How many s, p, d, f and g electrons does At²⁺ have?

The astatine ion At²⁺ has 83 electrons and a fixed nucleus, with H = Σᵢ(−½∇ᵢ² − 85/rᵢ) + W (continuum, nonrelativistic, atomic units), where W sums 1/rᵢⱼ over 3403 pairs. Let n count the electrons with orbital angular momentum l. Bound ⟨n⟩ in an exact ground state, of energy E.

Bounds are rounded outwards (lower ones down, upper ones up). The gap and percentages come from the printed numbers.

The Hartree–Fock determinant [Xe] 4f¹⁴ 5d¹⁰ 6s² 6p³ ⁴S° gives E ≤ −21265. So for any number t, a lower bound L on H + tn gives, in the ground state, t⟨n⟩ ≥ L − E ≥ L + 21265. Smearing the 83 electrons to Gaussians of width s lowers their repulsion, and their difference from a screening charge (charges q shaped like exp(−r²/a²)) has a positive Coulomb energy. Dropping that square gives Onsager's inequality W ≥ Σᵢu(rᵢ) − D, with u(r) = maxₛ[Σq erf(r/√(a² + s²))/r − 1/(√(2π)s)] and D = ΣΣqq′/√(π(a² + a′²)). That leaves independent electrons, whose lowest levels we add up. At t = 0, (q, a) = (3.8, 0.025), (15.6, 0.094), (36.4, 0.3), (25.8, 0.91) gives D ≤ 8285.16 (the unrounded sum of self-energies near 230, 1033, 1762, 292 and cross terms near 688, 518, 122, 2038, 496, 1106). At a few radii, with one term for each Gaussian and the smeared electron's self-energy last, adding the terms as rounded:

r | best s | u(r) | screened charge 85 − ru
0.01 | 0.013 | 146 + 185 + 137 + 32 − 31 = 469 | 80.3
0.03 | 0.017 | 106 + 178 + 136 + 32 − 23 = 429 | 72.1
0.1 | 0.037 | 37.9 + 130.8 + 131.1 + 31.8 − 10.8 = 320.8 | 52.9
0.3 | 0.087 | 12.7 + 52.0 + 100.2 + 30.7 − 4.6 = 191.0 | 27.7
1 | 0.31 | 3.80 + 15.60 + 36.36 + 22.16 − 1.29 = 76.63 | 8.4
3 | 1.2 | 1.27 + 5.20 + 12.13 + 8.56 − 0.33 = 26.83 | 4.5

Lower bounds on the filled levels of −½∇² − 85/r + u are 1s² −3158.66, 2s² −542.80, 2p⁶ −525.27, 3s² −134.35, 3p⁶ −125.54, 3d¹⁰ −108.66, 4s² −32.66, 4p⁶ −28.65, 4d¹⁰ −21.10, 4f¹⁴ −10.75, 5s² −7.17, 5p⁶ −5.69, 5d¹⁰ −3.18, 6s² −1.81, 6p³ −1.45, so E ≥ −13350.05 − 8285.16 ≥ −21636. That gap, 371 or 1.7% of the upper bound's size, gets divided by t, so t can't be small, while a large t distorts the atom.

The term tn shifts every level of one l by t, so t > 0 bounds the count from below and t < 0 from above. Each time the screening is refitted and the levels are refilled. An l that the determinant leaves empty is only lowered. The table has the best t tried from a round series, and, if that gives information, a smaller and a larger one.

l | t | L | count
s | 200 | −20481 | ≥ 3.9
s | 500 | −19281 | ≥ 3.9
s | 1000 | −18167 | ≥ 3.0
s | −15 | −21953 | ≤ 45.9
s | −30 | −22423 | ≤ 38.6
s | −70 | −24131 | ≤ 41.0
p | 70 | −20579 | ≥ 9.8
p | 150 | −19694 | ≥ 10.4
p | 300 | −18794 | ≥ 8.2
p | −15 | −22186 | ≤ 61.4
p | −30 | −22860 | ≤ 53.2
p | −70 | −25160 | ≤ 55.7
d | 50 | −20860 | ≥ 8.1
d | 100 | −20360 | ≥ 9.0
d | 200 | −20008 | ≥ 6.2
d | −15 | −22222 | ≤ 63.8
d | −30 | −22968 | ≤ 56.8
d | −70 | −25353 | ≤ 58.4
f | 3000 | −21405 | ≥ −0.1 (no information)
f | −15 | −22099 | ≤ 55.6
f | −30 | −22668 | ≤ 46.8
f | −70 | −24717 | ≤ 49.4
g | −15 | −21846 | ≤ 38.8
g | −30 | −22285 | ≤ 34.0
g | −70 | −24091 | ≤ 40.4

With the s levels raised by 500, (q, a) = (3.6, 0.025), (14.4, 0.09), (35, 0.29), (28.6, 0.95) gives D ≤ 7888.66 and, per electron, the lower bounds 1s² −2671.28, 2p⁶ −535.34, 3p⁶ −132.82, 3d¹⁰ −116.40, 2s² −52.48, 4p⁶ −32.96, 4d¹⁰ −25.45, 4f¹⁴ −15.18, 5p⁶ −7.35, 5d¹⁰ −4.55, 6p⁶ −1.69, 5f⁵ −1.37, so H + tn ≥ −11391.85 − 7888.66 ≥ −19281. Compared with t = 0, the filling has 5 more in 5f and 3 more in 6p, with 2 fewer in 3s, 2 fewer in 4s, 2 fewer in 5s and 2 fewer in 6s. Hence the s count is ≥ (−19281 + 21265)/500 ≥ 3.9.

With the p levels raised by 150, (q, a) = (2.7, 0.022), (12.7, 0.079), (30.6, 0.27), (34.8, 0.88) gives D ≤ 7244.23 and, per electron, the lower bounds 1s² −3193.47, 2s² −570.24, 2p⁶ −403.94, 3s² −154.15, 3d¹⁰ −130.57, 4s² −43.91, 4d¹⁰ −32.69, 4f¹⁴ −22.90, 5s² −11.49, 5d¹⁰ −6.76, 5f¹⁴ −3.00, 6s² −2.86, 6d⁷ −1.56, so H + tn ≥ −12449.60 − 7244.23 ≥ −19694. Compared with t = 0, the filling has 14 more in 5f and 7 more in 6d, with 6 fewer in 3p, 6 fewer in 4p, 6 fewer in 5p and 3 fewer in 6p. Hence the p count is ≥ (−19694 + 21265)/150 ≥ 10.4.

With the d levels lowered by 30, (q, a) = (4.2, 0.027), (18, 0.1), (31.5, 0.34), (26.5, 1.6) gives D ≤ 6949.18 and, per electron, the lower bounds 1s² −3181.12, 2s² −565.38, 2p⁶ −547.46, 3d¹⁰ −162.20, 3s² −157.87, 3p⁶ −149.06, 4d¹⁰ −70.16, 4s² −51.55, 4p⁶ −47.55, 5d¹⁰ −43.83, 6d¹⁰ −34.70, 7d¹⁰ −31.67, 8d⁷ −30.89, so H + tn ≥ −16018.09 − 6949.18 ≥ −22968. Compared with t = 0, the filling has 10 more in 6d, 10 more in 7d and 7 more in 8d, with 14 fewer in 4f, 2 fewer in 5s, 6 fewer in 5p, 2 fewer in 6s and 3 fewer in 6p. Hence the d count is ≤ (−22968 + 21265)/(−30) ≤ 56.8.

Taking the best rows, and that each count lies between 0 and 83:

l | determinant | certified
s | 2 + 2 + 2 + 2 + 2 + 2 | 3.9 to 38.6
p | 6 + 6 + 6 + 6 + 3 | 10.4 to 53.2
d | 10 + 10 + 10 | 9.0 to 56.8
f | 14 | 0.0 to 46.8
g | 0 | 0.0 to 34.0

The lower bounds account for 23.3 of the 83 electrons, or 28%. The table shows a positive mean count for s, p and d, and leaves that open for f and g.